Combining N-representability conditions on a budget: 8 electrons in 8 orbitals of acetylene beside the methyl cation, 2.70 Å apart

Acetylene beside the methyl cation, stacked in parallel 2.70 Å apart (atoms 1 to 4 are the first one's). Its heavy atoms lie in the yz plane. Bond lengths in Å: C1–C2 1.19; C1–H3, C2–H4 1.05. We keep 8 electrons in 8 localized RHF/cc-pVDZ orbitals, and freeze the other 14. Filled in the mean field: 1 = σ(C1–H3), 2 = σ(C2–H4), 3 = π(C1–C2), 4 = π′(C1–C2). Empty: 5 = pz(C5), 6 = π*(C1–C2), 7 = σ*(C1–H3), 8 = σ*(C2–H4).

H = Σ h_pq E_pq + ½ Σ (pq|rs)(E_pq E_rs − δ_qr E_ps), where E_pq = a_p†a_q + b_p†b_q, and a and b annihilate up and down electrons. Our bounds are for this finite model, defined by these rounded integrals, with h_pq = h_qp, (pq|rs) = (qp|rs) = (rs|pq) and all others zero. Repulsion integrals under 5 were replaced by their mean field. All energies are in millihartree.
h11 = −3546, h22 = −3546, h33 = −3307, h44 = −3413, h55 = −1905, h66 = −3171, h77 = −2497, h88 = −2498, h12 = 28, h13 = −4, h15 = 12, h17 = −375, h23 = −4, h25 = 12, h28 = −375, h35 = −407, h57 = −6, h58 = −6, h78 = −42
(11|11) = 717, (11|22) = 215, (11|33) = 363, (11|44) = 380, (11|55) = 202, (11|66) = 417, (11|77) = 666, (11|88) = 206, (22|22) = 717, (22|33) = 363, (22|44) = 380, (22|55) = 202, (22|66) = 417, (22|77) = 206, (22|88) = 666, (33|33) = 442, (33|44) = 423, (33|55) = 261, (33|66) = 428, (33|77) = 346, (33|88) = 346, (44|44) = 485, (44|55) = 218, (44|66) = 487, (44|77) = 362, (44|88) = 362, (55|55) = 562, (55|66) = 217, (55|77) = 194, (55|88) = 194, (66|66) = 517, (66|77) = 394, (66|88) = 394, (77|77) = 683, (77|88) = 197, (88|88) = 683
(13|13) = 18, (14|14) = 19, (16|16) = 35, (17|17) = 154, (23|23) = 18, (24|24) = 19, (26|26) = 35, (28|28) = 154, (34|34) = 18, (35|35) = 48, (36|36) = 12, (37|37) = 11, (38|38) = 11, (46|46) = 136, (47|47) = 12, (48|48) = 12, (67|67) = 22, (68|68) = 22
(11|13) = 6, (11|15) = −12, (11|17) = 23, (11|18) = 12, (11|27) = −6, (11|28) = 34, (11|35) = 56, (11|46) = 126, (22|17) = 34, (22|18) = −6, (22|23) = 6, (22|25) = −12, (22|27) = 12, (22|28) = 23, (22|35) = 56, (22|46) = −126, (33|17) = 74, (33|28) = 74, (33|35) = 60, (33|78) = 5, (44|17) = 81, (44|28) = 81, (44|35) = 70, (44|78) = 6, (55|13) = −10, (55|17) = 20, (55|23) = −10, (55|28) = 20, (55|35) = −87, (66|17) = 92, (66|28) = 92, (66|35) = 74, (66|78) = 5, (77|13) = 7, (77|15) = −11, (77|17) = −19, (77|18) = 12, (77|27) = −6, (77|28) = 32, (77|35) = 53, (77|46) = 119, (88|17) = 32, (88|18) = −6, (88|23) = 7, (88|25) = −11, (88|27) = 12, (88|28) = −19, (88|35) = 53, (88|46) = −119
(13|15) = 6, (13|37) = 12, (14|16) = 24, (14|47) = 13, (14|67) = 18, (16|26) = −9, (16|47) = 17, (16|67) = 24, (17|28) = 10, (17|35) = 20, (17|46) = 36, (17|78) = 5, (23|25) = 6, (23|38) = 12, (24|26) = −24, (24|48) = 13, (24|68) = −18, (26|48) = −17, (26|68) = 24, (28|35) = 20, (28|46) = −36, (28|78) = 5, (34|45) = 5, (47|67) = 16, (48|68) = −16

What is the best lower bound on the energy E of the lowest singlet that we can find, if the conditions that we add to P, Q and G may cost 5000 in all? The variational 2-RDM (two-electron reduced density matrix) lower bound, or bootstrap, is a semidefinite program. Its unknowns are the one- and two-body moments (expectation values), and it minimizes ⟨H⟩ under conditions that the true state meets. The moments that it finds, the minimizer, need not be those of any state. They can be taken real, and averaged over spin rotations and the changes of orbitals' signs that leave H unchanged. We start with the sum rules ⟨N⟩ = 8, ⟨E_pq N⟩ = 8⟨E_pq⟩ and ⟨S²⟩ = 0, and with ⟨O†O⟩ ≥ 0 for every O that removes two electrons (the P condition), adds two (Q) or moves one (G).

For orbital 1, say, α1 = a1†a1, β1 = b1†b1, α1′ = 1 − α1, n1 = E11, m1 = 2 − n1, S1 is its spin, and z1 and s1 project on zero and single occupation. A configuration lists the number of electrons in each orbital. The upper bound comes from a truncated configuration-interaction (CI) trial state, here CI with a fixed number of electrons in each group of orbitals (2 in {1,7}, 2 in {2,8}, 2 in {3,5}, 2 in {4,6}), at −17008.600. Its main configurations, with their weights rounded down, are 22220000 94.8%, 22200200 2.6%, 20220002 0.59%, 02220020 0.59%, 22022000 0.38%, 22121000 0.33%. We build several such states with the help of full CI, which is affordable here, and pick one with a small error. Full CI also guides the search, by showing how much is left to gain. Numbers are computed in floating point unless they are called proved. Proved bounds are rounded outwards. Unproved energies and gains can be off by 1 in their last digit, as we round them so that they add up. Working uses the printed numbers, an expectation value given without working uses the unrounded moments, and a 0 may be a small number rounded.

P, Q and G give −17015.789, which leaves a gap of 7.189. We show a few of the moments, rounded, in units of 10⁻⁴. We mostly pick ones that differ a lot from the trial state's, or that a test below depends on.
moment | meaning | trial state | minimizer
z1 | σ(C1–H3) empty | 62 | 80
m1n6 | holes in σ(C1–H3) times electrons in π*(C1–C2) | 26 | 153
m3n6 | holes in π(C1–C2) times electrons in π*(C1–C2) | 9 | 233
m4n5 | holes in π′(C1–C2) times electrons in pz(C5) | 9 | 209
n5n6 | electrons in pz(C5) times electrons in π*(C1–C2) | 9 | 278
S1·S2 | spin correlation of σ(C1–H3) and σ(C2–H4) | 0 | 11
E62² | a pair from σ(C2–H4) to π*(C1–C2) | 0 | −601
Against the trial state, the minimizer changes the terms of H that move no electrons by +7.68. Among the others, it saves most on moving a pair from σ(C2–H4) to π*(C1–C2) (−2.10), then a pair from σ(C1–H3) to π*(C1–C2) (−2.10), then a pair from σ(C2–H4) to σ*(C2–H4) (−1.56).
With K = n5 + n6 + n7 + n8 electrons excited, ⟨K(K − 1)⟩/⟨K⟩ would be 1 for double excitations alone. It is 1.03 in the trial state and 2.07 in the minimizer, whose excitations come in larger bunches.

Erdahl's T1 condition is ⟨O†O + OO†⟩ ≥ 0 for any sum O of products of three annihilators. The three-body terms cancel. T2 is like T1, but for products of a creator followed by two annihilators. The negative eigenvalues of the whole T1 matrix, over spin orbitals, add up to −1955 in those units, with most weight on products of the orbitals 268 (6%), 167 (6%), 345 (6%) and 346 (5%). Those of T2 add up to −9495, led by 6†45 (4%), 6†46 (3%), 4†28 (2%) and 4†17 (2%).

To find the numbered tests, we scan thousands of simple inequalities at the minimizer, and pick a few that it breaks, favouring short ones with a large estimated gain.

(1) The spin of σ(C1–H3) can't pair fully with π′(C1–C2), σ*(C1–H3) and σ*(C2–H4) at once. They have spin j ≤ 3/2, and its product with a spin ½ is at least −(j + 1)/2. So S1·(S4 + S7 + S8) ≥ −(5/4) s1.
⟨(5/4) s1 + S1·S4 + S1·S7 + S1·S8⟩ = (5/4)(14) + (−13) + (−9) + (−9) = −13.5, which is impossible. The trial state gives 11.

(2) X = α3′ + α4′ − α5 takes integer values, so X(X − 1) ≥ 0.
⟨½X(X − 1)⟩ = ⟨α5 + α3′α4′ − α3′α5 − α4′α5⟩ = 87 + 40 − 83 − 63 = −19, which is impossible. The trial state gives 0.

(3) This tests the amplitude for moving two electrons from σ(C1–H3) and π*(C1–C2) to π′(C1–C2) and σ*(C1–H3) with the T1 operators u = a1b6a7, v = a1a6b7 and w = a4a7b7, writing (u,v) for ⟨u†v + vu†⟩.
(u,u) = ⟨α1β6α7 + α1′β6′α7′⟩ = ⟨α1′ − α1′β6 − α1′α7 + β6α7⟩ = 88 − 41 − 86 + 30 = −9, which is already impossible
(v,v) = ⟨α1α6β7 + α1′α6′β7′⟩ = ⟨α1′ − α1′α6 − α1′β7 + α6β7⟩ = 88 − 36 − 79 + 30 = 3
(w,w) = ⟨α4α7β7 + α4′α7′β7′⟩ = ⟨α4′ − α4′α7 − α4′β7 + α7β7⟩ = 321 − 15 − 16 + 79 = 369
(u,v) = ⟨−a6†b7†b6a7⟩ = −6
(u,w) = ⟨−a4†b7†b6a1⟩ = 73
(v,w) = ⟨a4†a7†a6a1⟩ = −71
For O = 4u − v − w, (O,O) = 16(−9) + 3 + 369 − 8(−6) − 8(73) + 2(−71) = −450, which is impossible. The trial state gives 64.

(4) The spin of σ(C2–H4) can couple to σ(C1–H3) only while that holds one electron, and S1·S2 is −¾ in a singlet and ¼ in a triplet. So S1·S2 ≤ ¼ s1.
⟨¼ s1 − S1·S2⟩ = ¼(14) − 11 = −7.5, which is impossible. The trial state gives 6.5.

Braces limit O to some orbitals. Three sets in braces give the orbitals for each of O's three factors. Doublet or quartet limits O to that spin. We can ask that a few orbitals have a positive reduced density matrix, with only the electron numbers and spins that the other orbitals can complete. Its higher moments are new unknowns, shared with any other condition on those orbitals.
A condition's cost is its number of Lagrange multipliers: one for an equation or inequality, and r(r + 1)/2 for each spin block with r rows, which makes 6304 for P, Q and G. Its least eigenvalue is that of its matrix at the current minimizer, in the moments' units, with a row for each distinct product of operators. Its gain is the rise in the bound when we add it and solve again. A density matrix has a row for each allowed state. Higher moments are chosen to make the least eigenvalue as large as possible, even where kept conditions share them.
These are the candidates, each tried on its own. Some come from the tests. The others are of types drawn at random, with any orbitals picked from many choices for a large estimated gain, at this minimizer or at the one with another candidate added.
condition | cost | least eigenvalue | gain
(a) (3) alone | 1 | – | 0.458
(b) (4) for every choice of orbitals | 56 | – | 0.126
(c) T1 on {1,7}{4,6,7}{1,2,4,6} | 480 | −33 | 1.657
(d) density matrix of {1,4,6,7} | 945 | −0.74 | 1.944
(e) density matrix of {1,5,6,7} | 945 | −0.34 | 0.967
(f) quartet T1 | 1596 | −20 | 0.472
(g) doublet T2 on {2,4,6,8}†{2,6,8}{4,6,8} | 1596 | −36 | 1.398
(h) T1 on {1,2,3,4,6,8} | 2695 | −33 | 2.224

Do the gains add? We try some pairs.
conditions | cost | sum of their gains | gain together
(a) and (b) | 57 | 0.584 | 0.589
(a) and (c) | 481 | 2.115 | 1.657
(a) and (d) | 946 | 2.402 | 1.944
(a) and (f) | 1597 | 0.930 | 0.951
(b) and (d) | 1001 | 2.070 | 2.043
(b) and (e) | 1001 | 1.093 | 1.044
(b) and (h) | 2751 | 2.350 | 2.261
(c) and (d) | 1425 | 3.601 | 1.967
(c) and (g) | 2076 | 3.055 | 3.056
(c) and (h) | 3175 | 3.881 | 4.079
(e) and (f) | 2541 | 1.439 | 1.286
(f) and (h) | 4291 | 2.696 | 2.595
Of these pairs, (c) and (d) overlap most, by 1.634. (c) and (h) help each other most, by 0.198.

These are all the combinations that fit the budget and leave no room for another candidate.
conditions | cost | sum of their gains | gain together
(a), (b), (c), (d), (e) and (f) | 4023 | 5.624 | 2.554
(a), (b), (c), (d), (e) and (g) | 4023 | 6.550 | 3.713
(a), (b), (c), (d), (f) and (g) | 4674 | 6.055 | 3.775
(a), (b), (c), (d) and (h) | 4177 | 6.409 | 4.264
(a), (b), (c), (e), (f) and (g) | 4674 | 5.078 | 3.808
(a), (b), (c), (e) and (h) | 4177 | 5.432 | 4.381
(a), (b), (c), (f) and (h) | 4828 | 4.937 | 4.270
(a), (b), (c), (g) and (h) | 4828 | 5.863 | 4.148
(a), (b), (d), (e) and (h) | 4642 | 5.719 | 4.450
We keep (a), (b), (d), (e) and (h). Adding up the separate gains would have chosen (a), (b), (c), (d), (e) and (g), and lost 0.737.

The gap is now 2.739. What is still wrong with the minimizer? The unit is now 10⁻⁵.
moment | meaning | trial state | minimizer
z3 | π(C1–C2) empty | 413 | 508
m2n5 | holes in σ(C2–H4) times electrons in pz(C5) | 98 | 746
m3n6 | holes in π(C1–C2) times electrons in π*(C1–C2) | 91 | 1573
n5n6 | electrons in pz(C5) times electrons in π*(C1–C2) | 91 | 1527
E61² | a pair from σ(C1–H3) to π*(C1–C2) | 0 | −3820
Against the trial state, the minimizer changes the terms of H that move no electrons by +3.35. Among the others, it saves most on moving a pair from σ(C1–H3) to π*(C1–C2) (−1.34), then a pair from σ(C2–H4) to π*(C1–C2) (−1.31), then two electrons from σ(C1–H3) and π′(C1–C2) to π*(C1–C2) and σ*(C1–H3) (−0.56).
⟨K(K − 1)⟩/⟨K⟩ is 1.60, against 1.03 in the trial state.

The negative eigenvalues of T1 add up to −5247, led by 258 (11%), 246 (6%), 235 (6%) and 366 (5%). Those of T2 add up to −28771, led by 6†46 (4%), 2†28 (2%), 8†28 (2%) and 5†46 (2%).

(5) X = β3′ + α5 + α8 − α2′ − α3′ takes integer values, so X(X − 1) ≥ 0.
⟨½X(X − 1)⟩ = ⟨α2′ + α3′ + α2′α3′ − α2′β3′ − α2′α5 − α2′α8 − α3′β3′ − α3′α5 + β3′α5 − α3′α8 + β3′α8 + α5α8⟩ = 835 + 779 + 175 − 130 − 218 − 743 − 508 − 755 + 465 − 78 + 54 + 81 = −43, which is impossible. The trial state gives 36.

(6) W = 5 S3·S5 − 3 S2·S3 vanishes unless π(C1–C2) has an unpaired electron. If only orbital 5 has one too, W ≥ −15/4, and if only 2 has, W ≥ −¾. If both have, W is ½ in the quartet and −4 or 3 in the doublets. So W ≥ −4 s3.
⟨4 s3 + 5 S3·S5 − 3 S2·S3⟩ = 4(543) + 5(−435) − 3(68) = −207, which is impossible. The trial state gives 132.

T2′ extends T2 by letting each of its two squares add its own single annihilators, on any of the same orbitals, to O.
Leaving out each addition in turn would lose 0.000, 0.000, 0.518, 0.192 and 2.152. So (4) for every choice of orbitals, for one, could now be dropped. For comparison, P, Q and G would leave 2.281 with all of T1 at a cost of 15792, or 1.496 with all of T2′ at a cost of 164856.

For the conditions that we kept, the Lagrange multipliers write H as a constant plus terms with nonnegative expectation values (a sum-of-squares certificate, too long to print). Rounding them and the trial state, checking in exact arithmetic and rounding the result outwards proves −17011.339 ≤ E ≤ −17008.599.
Evaluating the certificate in the trial state shows where the remaining gap is, rounded so as to add up: 0.368 in P, 0.154 in Q, 0.596 in G, 0.003 in (4) for every choice of orbitals, 0.180 in the density matrix of {1,4,6,7}, 0.335 in the density matrix of {1,5,6,7} and 1.103 in T1 on {1,2,3,4,6,8}. The other condition has under 0.001. Full CI gives −17010.026, so 1.426 of the gap is the trial state's own error.